Bounds along a uniform stretch of He₂H₃⁵⁺ (centred square)

Two electrons move in the continuum around fixed nuclei: He(1), H(2), He(2) and H(3) go round a square, at a distance R from H(1) at its centre. In atomic units Ĥ = h₁ + h₂ + 1/r₁₂ + 14.1568…/R, with h = −∇²/2 − 1/r_H(1) − 2/r_He(1) − 1/r_H(2) − 2/r_He(2) − 1/r_H(3), and the last term of Ĥ is the Coulomb energy among the centres. A third electron is also added, with its own h and repulsions. The point group is D2h, with H(1) at (0, 0, 0)R, He(1) at (1.00, 0, 0)R and H(2) at (0, 1.00, 0)R and the others placed by symmetry. Enclose the lowest singlet, triplet, doublet and quartet at R = 1, 1.5 and 2.5, and the two-electron levels between those sizes.

Bounds are rounded outwards (lower ones down, upper ones up), with a²L rounded down and the tangents' coefficients up. Gaps come from the printed numbers.

Certified lower bounds on the lowest few levels of h are:

R | 1ag | 1b₃u | 2ag | 1b₂u
1 | −6.161 | −5.126 | −3.569 | −4.051
1.5 | −4.635 | −4.281 | −3.448 | −3.271
2.5 | −3.406 | −3.386 | −2.770 | −2.315

The electrons' repulsion is positive, so filling those levels gives a lower bound, called bare. Bazley's bound restores part of the repulsion, by the Cauchy–Schwarz inequality 1/r₁₂ ≥ (Q r₁₂ Q)⁻¹ on a set Q of orbital pairs. Correlated Gaussians give the upper bound. If that lies below Bazley's bound ρ on the next level of the same symmetry (or a later one, if several are treated together), their residual, weighted by the inverse kinetic energy, gives a third lower bound (Temple and Lehmann). The lowest singlet has no node and so is totally symmetric, while for other spins the lower bounds are taken over every symmetry and Gaussians are tried in the likeliest. The leading configurations' weights are uncertified. These first tables omit the Coulomb energy among the centres, and give in brackets the gap to the upper bound as a share of the trial function's mean electron repulsion W.

R | lowest singlet found | W | bare | Bazley | ρ | best enclosure
1 | ¹Ag (1ag)² 96% | 0.909 | −12.322 | −11.361 (4.1%) | −9.437 | [−11.3233601, −11.3233420] (0.0020%)
1.5 | ¹Ag (1ag)² 86%, (1b₃u)² 11% | 0.542 | −9.270 | −8.632 (6.8%) | −7.864 | [−8.5953697, −8.5953247] (0.0083%)
2.5 | ¹Ag (1ag)² 52%, (1b₃u)² 47% | 0.213 | −6.812 | −6.580 (5.0%) | −5.944 | [−6.5694818, −6.5694376] (0.021%)

R | lowest triplet found | W | bare | Bazley | ρ | best enclosure
1 | ³B₃u 1ag 1b₃u 99% | 0.632 | −11.287 | −10.642 (1.3%) | −8.083 | [−10.63363930, −10.63363273] (0.0010%)
1.5 | ³B₃u 1ag 1b₃u 98% | 0.420 | −8.916 | −8.484 (6.3%) | −7.23 | [−8.4574855, −8.4574708] (0.0035%)
2.5 | ³B₃u 1ag 1b₃u over 99% | 0.212 | −6.792 | −6.579 (4.7%) | −5.786 | [−6.5689845, −6.5689599] (0.012%)

R | lowest doublet found | W | bare | Bazley | ρ | best enclosure
1 | ²B₃u | 2.395 | −17.448 | −14.970 (3.4%) | −12.734 | [−14.89708, −14.88843] (0.36%)
1.5 | ²B₃u | 1.733 | −13.551 | −11.741 (5.2%) | −10.545 | [−11.6679, −11.6505] (1.0%)
2.5 | ²B₃u | 1.178 | −10.198 | −8.885 (7.4%) | −8.465 | [−8.8429, −8.7975] (3.9%)

R | lowest quartet found | W | bare | Bazley | ρ | best enclosure
1 | ⁴B₁g | 1.902 | −15.338 | −13.375 (1.3%) | −11.922 | [−13.35634, −13.34938] (0.37%)
1.5 | ⁴B₃u | 1.462 | −12.364 | −10.880 (4.7%) | −10.145 | [−10.8228, −10.8115] (0.77%)
2.5 | ⁴B₃u | 0.959 | −9.562 | −8.599 (2.8%) | −8.043 | [−8.57873, −8.57242] (0.66%)

The other symmetries are above −12.902 at R = 1 and above −10.764 at 1.5, so ⁴B₁g and ⁴B₃u cross between those sizes.

R | triplet − singlet with Bazley's bounds | with the best
1 | [0.6813420, 0.72736727] | [0.68970270, 0.68972737]
1.5 | [0.1113247, 0.1745292] | [0.1378392, 0.1378989]
2.5 | [−0.0095624, 0.0110401] | [0.0004531, 0.0005219]

Scaling lengths by R turns R²Ĥ into a kinetic energy plus R times a fixed potential, so for the total energy R²E is concave. At each size a, adding the centres' unrounded energy gives totals L ≤ E ≤ U. Chords of a²L bound R²E from below, and the trial function, of kinetic energy T, gives the tangent a²T + a(U − T)R from above. U is raised by 0.0001, which covers the rounding of T for R ≥ a/2.

a | singlet [L, U] | T | a²L | tangent | halfway to the next size
1 | [2.8334, 2.8337] | 3.4842 | 2.8334 | 3.4842 − 0.6505R | E(1.25) ∈ [1.51, 1.71]
1.5 | [0.8425, 0.8427] | 3.0653 | 1.8956 | 6.8970 − 3.3339R | E(2) ∈ [−0.48, 0.06]
2.5 | [−0.9068, −0.9065] | 3.8556 | −5.6675 | 24.0975 − 11.9052R | —

a | triplet [L, U] | T | a²L | tangent | halfway to the next size
1 | [3.5232, 3.5234] | 4.7152 | 3.5232 | 4.7152 − 1.1918R | E(1.25) ∈ [1.83, 2.07]
1.5 | [0.9804, 0.9806] | 3.7392 | 2.2059 | 8.4132 − 4.1379R | E(2) ∈ [−0.44, 0.04]
2.5 | [−0.9063, −0.9061] | 3.8632 | −5.6644 | 24.1450 − 11.9232R | —